Sum-rule bounds on the polarizability of H₃GeCl

H₃GeCl has Ge–Cl in that order along the threefold axis z, and one H in the yz plane. It has Ge–H = 1.54 Å, Ge–Cl = 2.18 Å and ∠HGeCl = 108°. Ĥ is the Coulomb Hamiltonian of 6 electrons (46 more are frozen) in 6 orbitals: 12a₁² 7e⁴ of Hartree–Fock (RHF) in aug-cc-pVDZ, and the 3 virtual combinations spanning their coupled response to an electric field along z. Its rounded integrals define a finite-basis problem, not the continuum one. Energies are in Eh, with totals counted from E(RHF) = −2536.622 Eh. The Fock levels are 12a₁ −0.507 (67% on Cl), 7e −0.443 (74% on Cl), v₁ 0.116 and v₂ 0.240. Percentages are uncertified weights of orbitals on sets of like atoms and, below, of vectors in excitations i → a of the RHF determinant (only the largest are listed).

ψ is the lowest of 95 ¹A′ states (in Cs). An excited state n, at ω above it, has strength s = |⟨n|Z|ψ⟩|², where Z sums the electrons' coordinates. Bound α_zz = 2Σs/ω in atomic units, from the sums m_k = Σsωᵏ, which are expectation values in ψ, and a sharp floor under ω. Bounds are rounded outwards. Widths are taken from the printed bounds; other table entries, intermediate steps and diagnostics use unrounded values.

Z takes ψ into 94 excited ¹A′ states, as 51% 12a₁ → v₁ and 48% 7e → v₂. The lowest (99% 7e → v₁) has ω ≥ Δ = 0.314. Both ψ and Δ come from an untimed diagonalization, and are then verified. The sums are m₀ = 9.65908, m₁ = 4.56637, m₂ = 2.18775 and m₃ = 1.06924. Putting every ω at Δ gives Unsöld's α_zz ≤ 2m₀/Δ = 19.318/0.314 ≈ 61.6. The mean is a₁ = m₁/m₀ = 0.47275, so by convexity α_zz ≥ 19.318/0.47275 ≈ 40.86. With the variance b₁² = m₂/m₀ − a₁² ≈ 0.00300, the worst case is a 2×2 matrix with elements a₁, b₁ and a* that has one level at Δ. That needs a* = 0.314 + 0.00300/(0.47275 − 0.314) ≈ 0.3329, so α_zz ≤ 19.318/(0.47275 − 0.00300/0.3329) ≈ 41.66. From m₃ the true element is a₂ ≈ 0.7338, and 19.318/(0.47275 − 0.00300/0.7338) ≈ 41.219 is a lower bound again. In general the sums through m_2k fix k Lanczos steps, and α_zz = 2m₀/(a₁ − b₁²/(a₂ − b₂²/…)). As the derivatives of 1/ω alternate in sign, this is too low when cut off after a_k (Gauss), and too high when closed by the a* that puts a pole at Δ (Radau):
k | a_k | b_k | a* | α_zz ≥ | ≤ | width/middle
1 | 0.4728 | 0.05477 | 0.3329 | 40.86 | 41.66 | 1.9%
2 | 0.7338 | 0.2800 | 0.5096 | 41.219 | 41.316 | 0.24%
3 | 0.8292 | 0.4115 | 0.8439 | 41.272 | 41.294 | 0.053%
4 | 1.700 | 0.3857 | 0.4878 | 41.2812 | 41.2836 | 0.0058%

The 4 steps take 0.5 ms. At k = 2, Gauss puts the rounded strengths 9.283 at 0.462 and 0.376 at 0.745, and Radau 0.363 at 0.314, 9.201 at 0.474 and 0.096 at 0.928. The uncertified spectrum's main lines are 2.29 at 0.406 (90% 12a₁ → v₁) and 7.29 at 0.489 (90% 7e → v₂). Radau's pole at Δ gives 5.6% of its bound, but that level is dark. The upper side has 35% of the unrounded slack. The oscillator strengths sum to 2m₁ = 9.13, against 6 active electrons, and Kirkwood's continuum formula 4m₀²/6 = 62.20 is no lower bound here: it exceeds the upper one.

For comparison, coupled Hartree–Fock with all electrons and all of aug-cc-pVDZ gives α_zz = 51.3 (uncertified). At a frequency ν < 0.314, 2/ω becomes 1/(ω − ν) + 1/(ω + ν). At k = 4, the ν² coefficient of α_zz lies in [193.45, 193.74], and α_zz(ν) in:
ν | k = 1 | k = 2 | k = 4
0.094 | [42.5, 43.7] | [42.97, 43.14] | [43.0671, 43.0729]
0.19 | [48.7, 51.7] | [49.48, 50.08] | [49.756, 49.802]
0.28 | [62.9, 84.0] | [64.7, 71.1] | [66.0, 67.3]

Changing Ge–Cl from 2.18 Å, with new orbitals:
Ge–Cl | Δ | m₀ | a₁ | b₁ | α_zz at k = 1 | at k = 4
1.90 Å | 0.379 | 9.686 | 0.5107 | 0.0216 | [37.933, 38.025] | [37.9682, 37.9683]
2.60 Å | 0.203 | 8.752 | 0.3680 | 0.121 | [47.5, 55.1] | [51.276, 51.339]
2.90 Å | 0.144 | 8.775 | 0.2748 | 0.130 | [63.8, 82.5] | [71.692, 71.747]
3.50 Å | 0.068 | 10.04 | 0.1353 | 0.0794 | [148, 209] | [162.75, 162.96]

So α_zz rises at each step from 1.90 Å to 3.50 Å.